Ising square-lattice fragment of seven spins with a staggered mode

With Pauli matrices X, Y, Z, and no cut-off on the quanta, whose energy is the unit,
H = h + a†a + gV(a + a†), g = 0.2,
h = X₁ + X₂ + X₃ + X₄ + X₅ + X₆ + X₇ + 0.5(Z₁Z₂ + Z₂Z₃ + Z₂Z₅ + Z₃Z₄ + Z₃Z₆ + Z₄Z₅ + Z₆Z₇),
V = Z₁ − Z₂ + Z₃ − Z₄ + Z₅ − Z₆ + Z₇.
Enclose the lowest energy E.

Bounds are rounded outwards (lower ones down, upper ones up). Gaps come from the printed numbers.

h has the lowest level −7.469. With |A|² = A†A, dropping |a + gV|² leaves h − 0.04V² ≥ −8.197, where
V² = 7 − 2(Z₁Z₂ − Z₁Z₃ + Z₁Z₄ − Z₁Z₅ + Z₁Z₆ − Z₁Z₇ + Z₂Z₃ − Z₂Z₄ + Z₂Z₅ − Z₂Z₆ + Z₂Z₇ + Z₃Z₄ − Z₃Z₅ + Z₃Z₆ − Z₃Z₇ + Z₄Z₅ − Z₄Z₆ + Z₄Z₇ + Z₅Z₆ − Z₅Z₇ + Z₆Z₇).
The bound ignores the commutators
C = [h, V] = −2i(Y₁ − Y₂ + Y₃ − Y₄ + Y₅ − Y₆ + Y₇),
D = [V, C] = −4(X₁ + X₂ + X₃ + X₄ + X₅ + X₆ + X₇),
C†C = 28 − 8(Y₁Y₂ − Y₁Y₃ + Y₁Y₄ − Y₁Y₅ + Y₁Y₆ − Y₁Y₇ + Y₂Y₃ − Y₂Y₄ + Y₂Y₅ − Y₂Y₆ + Y₂Y₇ + Y₃Y₄ − Y₃Y₅ + Y₃Y₆ − Y₃Y₇ + Y₄Y₅ − Y₄Y₆ + Y₄Y₇ + Y₅Y₆ − Y₅Y₇ + Y₆Y₇).

Eigenstates have ⟨[H, Va]⟩ = ⟨(C − V)a − gV²⟩ = 0. Adding cg times this and its adjoint turns the square into |a + g(1 − c)V − gcC|², and leaves h − g²[(1 + c²)V² − c(1 − c)D + c²C†C]. Its lowest level, a lower bound on E for any c, is at least −8.130 at c = 0.1, −8.115 at 0.15, −8.111 at 0.2, −8.119 at 0.25 and −8.141 at 0.3 (near the best of eleven values tried, 90 ms in all). For c = 0.2 the operator is
h − 0.0416V² + 0.0064D − 0.0016C†C = −0.336 + 0.9744(X₁ + X₂ + X₃ + X₄ + X₅ + X₆ + X₇) + 0.0128(Y₁Y₂ − Y₁Y₃ + Y₁Y₄ − Y₁Y₅ + Y₁Y₆ − Y₁Y₇ + Y₂Y₃ − Y₂Y₄ + Y₂Y₅ − Y₂Y₆ + Y₂Y₇ + Y₃Y₄ − Y₃Y₅ + Y₃Y₆ − Y₃Y₇ + Y₄Y₅ − Y₄Y₆ + Y₄Y₇ + Y₅Y₆ − Y₅Y₇ + Y₆Y₇) + 0.5832(Z₁Z₂ + Z₂Z₃ + Z₂Z₅ + Z₃Z₄ + Z₃Z₆ + Z₄Z₅ + Z₆Z₇) − 0.0832(Z₁Z₃ − Z₁Z₄ + Z₁Z₅ − Z₁Z₆ + Z₁Z₇ + Z₂Z₄ + Z₂Z₆ − Z₂Z₇ + Z₃Z₅ + Z₃Z₇ + Z₄Z₆ − Z₄Z₇ − Z₅Z₆ + Z₅Z₇).

The adiabatic bound works with the coordinate q = (a + a†)/2 instead. The zero-point energy of an oscillator of frequency κ gives a†a ≥ (1 − κ²)q² − (1 − κ)/2, and what is left can be minimized at each q. The lowest level of h + 0.4qV is concave in q, so it lies above its chords, and its slope is at most 2.8 in size. At q = 0, ±0.2, …, ±1.6 it is at least −7.469, −7.56, −7.789, −8.097, −8.453, −8.84, −9.251, −9.68, −10.124. With κ = 0.2 the worst piece is −6.785 − 2.055q + 0.96q² − 0.4, at q ≈ 1.070, so E ≥ −8.285. A finer and wider grid gives −8.283 at κ = 0.2, and a coherent state at q = 1 gives E ≤ −7.839.

Ritz gives −7.746 with 1 quantum, −7.867 with 2, −7.949 with 4 and −7.961205 with 8. From below, E ≥ x if every 128×128 pivot Fₙ = h + n − x − (n + 1)g²VFₙ₊₁⁻¹V is positive, where a completed square shows Fₙ ≥ n/2 for large n. With that and Ritz at 21 quanta, E is in [−7.9612342, −7.9612341] (0.7 s). Relative to the shift from h's level (≈ 0.492) the gaps are 48% (square), 30% (commutator) and 65% (adiabatic).

uncertified means | h | V² | D | C†C
lowest level at c = 0 | −7.25 | 23.55 | 22.31 | 9.68
at c = 0.2 | −7.19 | 25.04 | 21.60 | 10.22
Ritz state, with ⟨a†a⟩ ≈ 0.71 | −7.02 | 25.37 | 20.80 | 19.01

As g varies, with the lower bounds on the left:
g | square | commutator (c) | adiabatic (κ) | E | coherent state
0.05 | −7.504 | −7.496 (0.25) | −7.509 (0.93) | [−7.488, −7.487] | −7.468
0.1 | −7.616 | −7.585 (0.25) | −7.630 (0.7) | [−7.549, −7.548] | −7.468
0.15 | −7.829 | −7.768 (0.25) | −7.862 (0.45) | [−7.679, −7.678] | −7.505
0.2 | −8.197 | −8.111 (0.2) | −8.283 (0.2) | [−7.962, −7.961] | −7.839
0.3 | −9.726 | −9.653 (0.1) | −9.987 (0.05) | [−9.535, −9.534] | −9.501
0.4 | −12.576 | −12.528 (0.05) | −12.928 (0.05) | [−12.452, −12.451] | −12.433